Casimir bounds for spins 1 on a pair of butterflies linked at the bodies

All 8 sites have spin s = 1. H = Σ J Sᵢ·Sⱼ over 12 bonds:
J = 4 on 1–2, 5–6
J = 2 on 1–5, 2–6
J = 1 on 1–3, 1–4, 2–3, 2–4, 5–7, 5–8, 6–7, 6–8
Bound E₀, the lowest of its 6561 energies, by splitting H into solvable pieces.

Bounds are rounded outwards (lower ones down, upper ones up). Gaps, the slack and its shares come from the printed numbers.

If H is a sum of pieces, E₀ is at least the sum of their lowest eigenvalues. S(A) sums the spins on the sites A, so S(A)² = Σ s(s+1) + 2Σ Sᵢ·Sⱼ. Two such spins of sizes a and b, coupled to c (written a ⊗ b → c), have S(A)·S(B) = [c(c+1) − a(a+1) − b(b+1)]/2. Images are under the 16 symmetries generated by (7 8), (3 4), (1 2)(5 6) and (1 5)(2 6)(3 7)(4 8).

Minimizing each bond, E₀ ≥ −2×4×1×(1 + 1) − 8×1×(1 + 1) − 2×2×1×(1 + 1) = −40. That would need S₁·S(2,3,4,5) = −4×2 = −8, below its minimum −5.

A star is a site with some of its neighbours. A linear program shares the couplings among stars:
  S₁·S(2,3,4,5) ≥ −1×(4 + 1) = −5; likewise S₂·S(1,3,4,6), S₅·S(1,6,7,8) and S₆·S(2,5,7,8)
  2 S₁·S₂ ≥ −2×1×(1 + 1) = −4; likewise S₅·S₆
Pairs in several pieces get their full J: 2 + 2×1 = 4 on 1–2; 2×1 = 2 on 1–5 (and pairs equivalent by symmetry). So E₀ ≥ −4×5 − 2×4 = −28. No weights do better: ⟨Sᵢ·Sⱼ⟩ = −2 on 1–2, 5–6; −1 on 1–3, 1–4, 1–5, 2–3, 2–4, 2–6, 5–7, 5–8, 6–7, 6–8 obeys all such inequalities at this energy. But it makes S(1,2,3)² = 6 + 2×(−2 − 2×1) = −2, below its minimum 0.

Adding triangles:
  S₁·S(2,5) ≥ −1×(2 + 1) = −3; likewise S₂·S(1,6), S₅·S(1,6) and S₆·S(2,5)
  0.5 S(1,2,3)² ≥ 0; likewise S(1,2,4)², S(5,6,7)² and S(5,6,8)²
Pairs in several pieces get their full J: 4×1 = 4 on 1–2; 2×1 = 2 on 1–5 (and pairs equivalent by symmetry). Subtract the squares' s(s+1) terms, 6×2 = 12. So E₀ ≥ −4×3 − 12 = −24. Bicliques such as S(1,2)·S(3,4) gain nothing.

S(A)², S(B)² and S(A)·S(B) commute, so mixed pieces are solvable too, bonded or not:
  0.2 S(1,2,5,6)·S(3,4,7,8) + 0.52 S(1,2,5,6)² is least at 0 ⊗ 4 → 4: 0.2×0 + 0.52×0 = 0
  0.24 S₁·S(2,3,5) + 0.04 S(2,3,5)² is least at 1 ⊗ 3 → 2: 0.24×(−4) + 0.04×12 = −0.48 [8 images]
  0.48 S(1,2)·S(3,4) + 0.72 S(1,2)² is least at 1 ⊗ 2 → 1: 0.48×(−3) + 0.72×2 = 0 [2 images]
  −0.28 S₃·S(5,6) + 0.14 S(5,6)² is least at 1 ⊗ 1 → 2: −0.28×1 + 0.14×2 = 0 [4 images]
  −1.36 S₁·S₆ ≥ −1.36×1×1 = −1.36; likewise S₂·S₅
Pairs in several pieces get their full J: 1.44 + 1.04 + 2×0.28 + 4×0.24 = 4 on 1–2; 0.48 + 0.24 + 0.2 + 0.08 = 1 on 1–3; 1.04 + 4×0.24 = 2 on 1–5; 1.04 + 4×0.08 − 1.36 = 0 on 1–6; 0.2 + 0.08 − 0.28 = 0 on 1–7 (and pairs equivalent by symmetry). Subtract the squares' s(s+1) terms, 7.04×2 = 14.08. So E₀ ≥ −8×0.48 − 2×1.36 − 14.08 = −20.64.

Any state's mean energy bounds E₀ from above. A collinear state with 2, 5 down frustrates 1–3, 1–4, 6–7, 6–8 and gives −2×4 − 2×2 − 4×1 + 4×1 = −12. In a coupled state Sᵢ acts as gᵢS(A) (projection theorem), with g = 1 at first. Joining A to B adds the energy K times the product S(A)·S(B), where K = Σ J gᵢgⱼ over the bonds between them:
  Align S(1,6) to 2: g = 1/2.
  Align S(2,5) to 2: g = 1/2.
  S₄ with S₈, 1 ⊗ 1 → 0: product (0 − 2 − 2)/2 = −2, K = 0, energy 0.
  S(1,6) with S(2,5), 2 ⊗ 2 → 0: product (0 − 6 − 6)/2 = −6, K = 2×4×(1/2)×(1/2) + 2×2×(1/2)×(1/2) = 3, energy −18.
  S₃ with S₇, 1 ⊗ 1 → 0: product (0 − 2 − 2)/2 = −2, K = 0, energy 0.
So E₀ ≤ −18, with S = 0.

method | certified E₀ | relative gap to −19.179
12 bonds | ≥ −40.000 | 109%
+ 48 stars | ≥ −28.000 | 46%
+ 4 triangles | ≥ −24.000 | 25%
+ 3 bicliques | ≥ −24.000 | 25%
17 pieces as above | ≥ −20.640 | 7.6%
best mixed pieces found (<0.1 s) | ≥ −20.632 | 7.6%
SDP, ⟨O†O⟩ ≥ 0 for O linear in the spins (7 moments, <0.1 s) | ≥ −26.001 | 36%
SDP, O quadratic (67 moments, <0.1 s) | ≥ −19.621 | 2.3%
collinear | ≤ −12.000 | 37%
coupled | ≤ −18.000 | 6.1%
diagonalization (blocks ≤ 280, <0.1 s) | −19.180 to −19.179 | 0

Uncertified ⟨Sᵢ·Sⱼ⟩, averaged over images, in the ground state (coupled state in brackets): −1.587 (−1.500) on 1–2, −0.192 (0.000) on 1–3, −1.237 (−1.500) on 1–5. The last split's slack, −19.179 + 20.64 = 1.461, divides among its pieces by how far their means in that state (from unrounded correlations) exceed their minima:
piece | mean | minimum | share with images
0.24 S₁·S(2,3,5) + 0.04 S(2,3,5)² | −0.416 | −0.48 | 35%
0.48 S(1,2)·S(3,4) + 0.72 S(1,2)² | 0.226 | 0 | 31%
−1.36 S₁·S₆ | −1.196 | −1.36 | 22%
−0.28 S₃·S(5,6) + 0.14 S(5,6)² | 0.024 | 0 | 7%
0.2 S(1,2,5,6)·S(3,4,7,8) + 0.52 S(1,2,5,6)² | 0.070 | 0 | 5%

Diagonalization finds S = 0 for the ground state. It puts other total spins, led by 1, above −19.122, so at least 0.057 higher.